Effective mass along ∇y from the ground state's density, in an orthorhombic lattice with space group Pnma

In the infinite continuum, H = −∇² + (∇²√ρ)/√ρ has ground state √ρ, where

ρ = 1 + 0.6 C₁ − 0.6 C₂ + 0.3 C₃
C₁ = cos x cos z
C₂ = sin y sin z
C₃ = sin x sin y cos z

The coordinates are the phases of the reciprocal basis vectors, in which ∇² = ∂x² + 1.5∂y² + 2∂z². For small k along ∇y the lowest band is φ|k|². Bound φ = m/m*, which is also a mean-field condensate's superfluid fraction at this density.

Bounds are rounded outwards (lower ones down, upper ones up). Percentages come from the printed numbers.

For periodic u, the state √ρ exp(iκ(y + u)) has energy κ²J, where J = ⟨ρ|∇(y + u)|²⟩ is a mean over the cell. The best u is exact to order κ², so φ = min J/1.5. Subdividing the cell proves 0.09 ≤ ρ ≤ 1.91, so φ ≥ 0.09. By Cauchy–Schwarz, any conserved current also gives a lower bound. A uniform one gives φ ≥ 1/⟨1/ρ⟩ ≥ 0.74, and straight streamlines (Leggett) the mean of each line's harmonic mean, φ ≥ 0.87. At fixed y, ρ averages to 1, so no u(y) improves on φ ≤ 1.

Any u has a residual r = ∇·ρ∇(y + u), and correcting it would lower J by exactly ⟨r (−∇·ρ∇)⁻¹ r⟩. Replacing ρ there by its extremes puts the minimum between J − R/0.09 and J − R/1.91, where R = ⟨r (−∇²)⁻¹ r⟩. These ten waves are needed, with −∇²f = tf:

wave | t | mean square
f₁ = cos y sin z | 3.5 | 1/4
f₂ = sin x cos y cos z | 4.5 | 1/8
f₃ = sin 2x cos y | 5.5 | 1/4
f₄ = sin 2y | 6 | 1/2
f₅ = cos 2x sin 2y | 10 | 1/4
f₆ = cos x cos y sin 2z | 10.5 | 1/8
f₇ = sin 2x cos y cos 2z | 13.5 | 1/8
f₈ = sin 2y cos 2z | 14 | 1/4
f₉ = sin x sin 2y sin 2z | 15 | 1/8
f₁₀ = cos 2x sin 2y cos 2z | 18 | 1/8

∇y·∇C₁ = 0, ∇y·∇C₂ = 1.5 f₁ and ∇y·∇C₃ = 1.5 f₂. So u = 0 has r = −0.9 f₁ + 0.45 f₂ and R = 0.9²×(1/4)/3.5 + 0.45²×(1/8)/4.5 ≈ 0.06348, giving 0.529 ≤ φ ≤ 0.978, which gains nothing from below. Next vary u in f₁ and f₂.

−∇·(C₁∇f₁) = (11/4) f₆
−∇·(C₂∇f₁) = (3/4) f₄ − (7/4) f₈
−∇·(C₃∇f₁) = (7/4) f₉
−∇·(C₁∇f₂) = (7/8) f₃ + (15/8) f₇
−∇·(C₂∇f₂) = 2 f₉
−∇·(C₃∇f₂) = (3/8) f₄ − (5/8) f₅ + (7/8) f₈ − (9/8) f₁₀

With coefficients c₁ and c₂, J = 1.5 + 0.45 c₁ − 0.1125 c₂ + 0.875 c₁² + 0.5625 c₂². Near its minimum, u = −0.26 f₁ + 0.1 f₂ has J ≈ 1.4365 and
r = 0.01 f₁ − 0.0525 f₃ − 0.12825 f₄ + 0.01875 f₅ + 0.429 f₆ − 0.1125 f₇ + 0.24675 f₈ + 0.2565 f₉ + 0.03375 f₁₀.
Then R ≈ 0.00546 (its largest parts being 40% from f₆, 25% from f₄ and 20% from f₈), so 0.917 ≤ φ ≤ 0.956. The best u has the symmetry of ∇y·∇ρ, and all such waves up to a cutoff give:

symmetrized waves in u | J/1.5 ≤ | φ ≥ | φ ≤ | width/(1 − φ) | time
2 with t ≤ 4.5 | 0.958 | 0.918 | 0.956 | 81% | 0.8 ms
5 with t ≤ 7.5 | 0.957 | 0.925 | 0.956 | 66% | 0.6 ms
11 with t ≤ 13.5 | 0.955 | 0.940 | 0.955 | 32% | 0.8 ms
25 with t ≤ 22 | 0.9535 | 0.9501 | 0.9533 | 6.8% | 17 ms
56 with t ≤ 36 | 0.95308 | 0.95248 | 0.95306 | 1.2% | 2 ms
128 with t ≤ 60 | 0.953006 | 0.952918 | 0.953001 | 0.18% | 19 ms
284 with t ≤ 102 | 0.9529930 | 0.9529842 | 0.9529926 | 0.018% | 22 ms
513 with t ≤ 150 | 0.9529918 | 0.9529904 | 0.9529917 | 0.0028% | 78 ms

So 1.0493270 ≤ m*/m ≤ 1.0493286. Second order in ρ − 1 gives 1 − 0.06348/1.5, which is provably too high, by about 10% of 1 − φ. Along ∇x, φ lies in [0.9640, 0.9641], so that direction is lighter. Along ∇z, φ lies in [0.8670, 0.8671], so that direction is heavier.

Changing the modulation gives:

ρ | second order | certified φ
1 + 0.3 C₁ − 0.3 C₂ + 0.15 C₃ | 0.9894 | [0.9891, 0.9892]
1 − 0.6 C₂ + 0.3 C₃ | 0.9577 | [0.9553, 0.9554]
1 + 0.6 C₁ + 0.3 C₃ | 0.9963 | [0.9960, 0.9961]
1 + 0.6 C₁ − 0.6 C₂ | 0.9614 | [0.9575, 0.9576]